Lower bounds from smaller clusters, for d π⁺ d̄ μ⁻

Four point charges move in continuous three-dimensional space, with H = Σ pᵢ²/2mᵢ + Σᵢ<ⱼ qᵢqⱼ/rᵢⱼ and ħ = 1. Particles 1 to 4 are d, d̄, π⁺, μ⁻, with charges +1, −1, +1, −1 and masses 17.75, 17.75, 1.321, 1 in muon masses, so that energies are in muonic hartree. Only Coulomb forces act, and nothing decays. E is the bottom of the spectrum, at zero total momentum. Labels such as 12 name groups of particles. Bound E by splitting H.

Bounds are rounded outwards (lower ones down, upper ones up), with the hydrogen molecules' inverse masses and each ν in the sums over pairs rounded down. Gaps, and percentages of them, come from the printed numbers.

If H is split into pieces, E is at least the sum of their ground energies. An attraction −g/r with kinetic energy νk²/2, where the momentum k is conjugate to the separation, has the ground energy −g²/(2ν). An isolated pair has ν = 1/mᵢ + 1/mⱼ:
attracting pairs | g | ν | energy alone
12 | 1 | 1/17.75 + 1/17.75 | −4.438
14 | 1 | 1/17.75 + 1 | −0.4733
23 | 1 | 1/17.75 + 1/1.321 | −0.6147
34 | 1 | 1/1.321 + 1 | −0.2846

Drop the repulsions (13, 24) and divide each particle's kinetic energy equally among its attractions. Rounded down, the pairs get ν₁₂ = 0.05633; ν₁₄ = 0.5281; ν₂₃ = 0.4066; ν₃₄ = 0.8785, so E ≥ −½[1/0.05633 + 1/0.5281 + 1/0.4066 + 1/0.8785] ≥ −11.622. Better, particle 1 gives all to 12; 2 gives all to 12; 3 gives 0.77 to 23 and 0.23 to 34; 4 gives 0.59 to 14 and 0.41 to 34. Then ν₁₂ = 0.1126; ν₁₄ = 0.59; ν₂₃ = 0.5828; ν₃₄ = 0.5841, and E ≥ −½[1/0.1126 + 1/0.59 + 1/0.5828 + 1/0.5841] ≥ −7.002.

At zero total momentum p₁ can be eliminated, and any combination Σcₙpₙ with cⱼ − cᵢ = 1 (and c₁ = 0) is conjugate to the separation of i and j. A semidefinite program picks
k₁₂ = p₂ + 0.561p₃ + 0.454p₄, ν₁₂ = 0.1123
k₁₄ = 0.011p₂ + 0.161p₃ + p₄, ν₁₄ = 0.716
k₂₃ = −0.014p₂ + 0.986p₃ + 0.197p₄, ν₂₃ = 0.625
k₃₄ = −0.002p₂ − 0.418p₃ + 0.582p₄, ν₃₄ = 0.86
To three decimals, Σνk² is 0.113p₂² + 0.812p₃² + 1.055p₄² + 0.113p₂·p₃ + 0.112p₂·p₄ + 0.112p₃·p₄, and twice the kinetic energy is 0.113p₂² + 0.813p₃² + 1.056p₄² + 0.113p₂·p₃ + 0.113p₂·p₄ + 0.113p₃·p₄. Unrounded, the latter minus the former is positive semidefinite. So E ≥ −½[1/0.1123 + 1/0.716 + 1/0.625 + 1/0.86] ≥ −6.533.

A triple can also keep part of a repulsion. Each takes a positive part of the kinetic form, which fixes its three ν (rounded here, with their shares of the isolated values; the rest of each is spent in triples that lack that pair). Its energy is at least inf (hφ)/φ for its Hamiltonian h and any φ > 0 (Barta). Here log φ is a polynomial of 255 terms in compactified distances, and Bernstein expansions verify the infimum. With optimized shares:
124: potential −0.48/r₁₂ − 0.88/r₁₄ + 0.86/r₂₄, with ν₁₂ = 0.05408 (48%), ν₁₄ = 0.23595 (22%), ν₂₄ = 0.18609 (18%). Its pair 12 alone would have −2.130, and the triple is above −2.1357.
123: potential −0.52/r₁₂ − 0.89/r₂₃ + 0.87/r₁₃, with ν₁₂ = 0.05859 (52%), ν₂₃ = 0.20944 (26%), ν₁₃ = 0.15953 (20%). Its pair 12 alone would have −2.308, and the triple is above −2.3144.
234: potential −0.11/r₂₃ − 0.51/r₃₄ + 0.14/r₂₄, with ν₂₃ = 0.2921 (36%), ν₃₄ = 0.8961 (51%), ν₂₄ = 0.2238 (21%). Its pair 34 alone would have −0.1451, and the triple is above −0.1454.
134: potential −0.12/r₁₄ − 0.49/r₃₄ + 0.13/r₁₃, with ν₁₄ = 0.4370 (41%), ν₃₄ = 0.8609 (49%), ν₁₃ = 0.1257 (15%). Its pair 34 alone would have −0.1394, and the triple is above −0.1397.
So E ≥ −2.1357 − 2.3144 − 0.1454 − 0.1397 ≥ −4.736.

Alternatively, keep all six forces. At each distance R of its nuclei, a hydrogen molecule's electrons lie above the clamped curve W(R), which includes 1/R and is bounded below separately. Let −ε(s) be the resulting lower bound on the nuclear motion sk²/2 + W, so that ε(0) = 1.1746. Let 2 and 4 play the molecule's electrons, with an inverse mass of at least a = 0.05633, and keep only the relative motion of 1 and 3, whose inverse masses, rounded down, add up to ν = 0.81333. Scaling gives s = ν/a ≥ 14, and E ≥ −ε/a = −1.0118/0.05633 ≥ −17.963. Better, give a share θ of the whole potential to this molecule, with a = 0.05633, and the rest to a second, of opposite charges, in which 1 and 3 play the electrons, with inverse mass b = 0.05633. What is left lets the nuclei vibrate with s = (0.81333 − 2b)/a ≥ 12 and (1.05633 − 2a)/b ≥ 16. So E ≥ −1.0118θ²/a − 1.0118(1 − θ)²/b, whose maximum, near θ = 0.500, is at least −8.982. The value ε = 1.0118 isn't set by the well, but is all that is proved about W beyond R = 170.

From above, the separately calculated fragments 12 + 34 give E ≤ −4.722, which 200 correlated Gaussians don't improve. Relative to that energy:
pieces | E ≥ | gap | seconds
pairs, equal shares | −11.622 | 146% | –
pairs, tuned shares | −7.002 | 48% | –
pairs, mixed momenta | −6.533 | 38% | 0.03
triples | −4.736 | 0.30% | 53
one hydrogen molecule | −17.963 | 280% | –
two hydrogen molecules | −8.982 | 90% | –
Thus −4.736 ≤ E ≤ −4.722, from the row for triples. Triples close 99% of the gap that pairs leave.

The rest is uncertified. The triples' own trial energies add up to −4.722, so all of their gap could come from bounding them, and not from the splitting. With the repulsions dropped, the best triples would give about −6.45. The last column is the loss, relative to |E|, of the best splitting without that triple and its copies.
triple | loss without it
124 | 7.7%
123 | 10%
234 | under 0.5%
134 | under 0.5%